A one-dimensional cluster ABCD with contact forces

The real line holds one particle A of mass 3, one particle B of mass 9, one particle C of mass 1 and one particle D of mass 1. H = Σpᵢ²/2mᵢ + Σgᵢⱼδ(xᵢ − xⱼ) over six pairs (ħ = 1), where g(AB) = −1, g(AC) = −2, g(AD) = 0, g(BC) = 1, g(BD) = −2 and g(CD) = 0. Is ABCD stable, and where is the bottom E of its spectrum?

Decimal bounds, including those on the margin of stability, are rounded outwards (lower ones down, upper ones up). Percentages come from the printed bounds.

A pair of reduced mass μ has the cusp exp(−κ|x|), with κ = −μg: κ(AB) = 1 × 9/4 = 9/4, κ(AC) = 2 × 3/4 = 3/2, κ(AD) = 0 × 3/4 = 0, κ(BC) = −1 × 9/10 = −9/10, κ(BD) = 2 × 9/10 = 9/5 and κ(CD) = 0 × 1/2 = 0. So AB is bound at −½ × 9/4 × 1 = −9/8, AC is bound at −½ × 3/2 × 2 = −3/2 and BD is bound at −½ × 9/5 × 2 = −9/5.

Hall–Post: the internal kinetic energy is the sum of the pairs' relative ones with weights (mᵢ + mⱼ)/14, and each weight divides that pair's energy. Dropping the BC repulsion leaves E ≥ −(9/8)/(6/7) − (3/2)/(2/7) − (9/5)/(5/7) = −3633/400 = −9.0825.

Barta: E is at least the least Hψ/ψ of any positive ψ. The product ψ of the six cusps cancels every δ, and decays in each gap at the rate a = Σκ of the pairs spanning it. With vᵢ = −∂ᵢ ln ψ/mᵢ, the twelve orderings up to reflection have
ordering | a | v | Hψ/ψ = −Σ½mv² | probability, rounded to sum to 1
ABCD | 15/4, 12/5, 9/5 | −5/4, 3/20, 3/5, 9/5 | −849/200 | 0.0296
ABDC | 15/4, 12/5, 3/5 | −5/4, 3/20, 9/5, 3/5 | −849/200 | 0.0888
ACBD | 15/4, 27/20, 9/5 | −5/4, 12/5, −1/20, 9/5 | −1371/200 | 0.0526
ACDB | 15/4, 27/20, 63/20 | −5/4, 12/5, −9/5, 7/20 | −1479/200 | 0.0301
ADBC | 15/4, 111/20, 3/5 | −5/4, −9/5, 11/20, 3/5 | −1101/200 | 0.0384
ADCB | 15/4, 111/20, 63/20 | −5/4, −9/5, 12/5, 7/20 | −1479/200 | 0.0073
BACD | 63/20, 12/5, 9/5 | −7/20, 1/4, 3/5, 9/5 | −489/200 | 0.0353
BADC | 63/20, 12/5, 3/5 | −7/20, 1/4, 9/5, 3/5 | −489/200 | 0.1057
BCAD | 63/20, 111/20, 9/5 | −7/20, −12/5, 5/4, 9/5 | −1479/200 | 0.0152
BDAC | 63/20, 27/20, 3/5 | −7/20, 9/5, 1/4, 3/5 | −489/200 | 0.1880
CABD | 3/5, 27/20, 9/5 | −3/5, −1/4, −1/20, 9/5 | −381/200 | 0.3290
CBAD | 3/5, 111/20, 9/5 | −3/5, −11/20, 5/4, 9/5 | −1101/200 | 0.0800
The least value, in ACDB, ADCB and BCAD, proves E ≥ −1479/200 = −7.3950. The probabilities go as 1/Πa, and averaging with their unrounded values gives E ≤ −507/152 ≤ −3.3355.

The v need not be a gradient. Squaring ∂ᵢ + mᵢvᵢ proves E ≥ −max Σ½mv² whenever the separation speeds of two neighbours, before and after their exchange, add up to at least −2g: 2 for AB, 4 for AC, 0 for AD, −2 for BC, 4 for BD and 0 for CD. The optimum rounds to this, with v reversed and negated in mirror images.
ordering | v | Σ½mv²
ABCD | −1.26, 0.21, 0.17, 1.65 | 3.95555
ABDC | −1.04, 0.05, 2.07, 0.59 | 3.95015
ACBD | −0.75, 1.82, −0.14, 1.65 | 3.9494
ACDB | −0.7, 1.42, −1.92, 0.29 | 3.96485
ADBC | −1.06, −1.51, 0.47, 0.45 | 3.92075
ADCB | −0.74, −1.21, 2.13, 0.15 | 3.92315
BACD | −0.42, 0.11, 1.25, 2.18 | 3.9694
BADC | −0.49, 0.42, 2.01, 1.08 | 3.9483
BCAD | −0.16, −2.1, 0.76, 1.23 | 3.94305
BDAC | −0.41, 1.64, 0.05, 1.93 | 3.96745
CABD | −1.8, −0.37, 0.09, 2.04 | 3.9426
CBAD | −0.42, −0.48, 1.06, 1.51 | 3.95045
In CABD, for instance, CA has 1.43 + 2.57 = 4 with ACBD, AB has 0.46 + 1.54 = 2 with CBAD and BD has 1.95 + 2.05 = 4 with CADB. Hence E ≥ −3.9694.

For an upper bound, let the rate in a gap depend freely on the two groups that it separates: a = 3.3 for A–BCD, 3.5 for B–ACD, 1.2 for C–ABD, 1.9 for D–ABC, 2.9 for AB–CD, 1.8 for AC–BD and 5.1 for AD–BC.
ordering | probability, rounded to sum to 1 | v | Σ½mv² | contacts Σga
ABCD | 0.0567 | −1.1, 2/45, 1, 1.9 | 4.129 | −3.3 + 2.9 = −0.4
ABDC | 0.0897 | −1.1, 2/45, 1.7, 1.2 | 3.989 | −3.3 − 5.8 = −9.1
ACBD | 0.0913 | −1.1, 1.5, −1/90, 1.9 | 4.746 | −6.6 + 1.8 − 3.8 = −8.6
ACDB | 0.0495 | −1.1, 1.5, −1.7, 7/18 | 5.066 | −6.6 − 7 = −13.6
ADBC | 0.0510 | −1.1, −1.8, 13/30, 1.2 | 5.000 | −10.2 + 1.2 = −9
ADCB | 0.0175 | −1.1, −1.8, 1.6, 7/18 | 5.396 | 3.5
BACD | 0.0534 | −7/18, 0.2, 1, 1.9 | 3.046 | −3.5 − 5.8 = −9.3
BADC | 0.0846 | −7/18, 0.2, 1.7, 1.2 | 2.906 | −3.5
BCAD | 0.0304 | −7/18, −1.6, 16/15, 1.9 | 5.472 | 3.5 − 10.2 = −6.7
BDAC | 0.1363 | −7/18, 1.7, 0.2, 1.2 | 2.906 | −7 − 2.4 = −9.4
CABD | 0.2510 | −1.2, −0.2, −1/90, 1.9 | 2.586 | −2.4 − 1.8 − 3.8 = −8
CBAD | 0.0886 | −1.2, −13/30, 16/15, 1.9 | 5.077 | 1.2 − 5.1 = −3.9
The unrounded entries give E ≤ −3.6321, and sums of 3, 8 and 24 such functions give −3.6709, −3.7125 and −3.7250 (0.79 s).

Against E ≤ −3.7250, relative gaps are 144% for Hall–Post, 99% for Barta and 6.0% for the unrounded v, whose bound is −3.9502 (30 ms). Dropping the BC repulsion lowers that to −4.565. Uncertified, the optimum's multipliers (and the trial state) give probability 0.189 (0.229) to CABD, 0.105 (0.123) to BDAC and 0.097 (0.100) to ABDC, the trial state's three likeliest orderings, while ⟨δ⟩ is 1.96 (1.92) for AB, 1.32 (1.25) for AC, 0.86 (0.93) for AD, 0.27 (0.56) for BC, 1.79 (1.81) for BD and 0.39 (0.55) for CD.

The same bound on the fragments gives thresholds of −33/10 for AC + BD, at least −2.9426 for C + ABD, at least −2.2409 for D + ABC, at least −1.8001 for A + BCD, at least −1.5001 for B + ACD, −9/8 for AB + CD and 0 for AD + BC. So ABCD is stable, by at least 0.4250 and at most 0.6502, against AC + BD.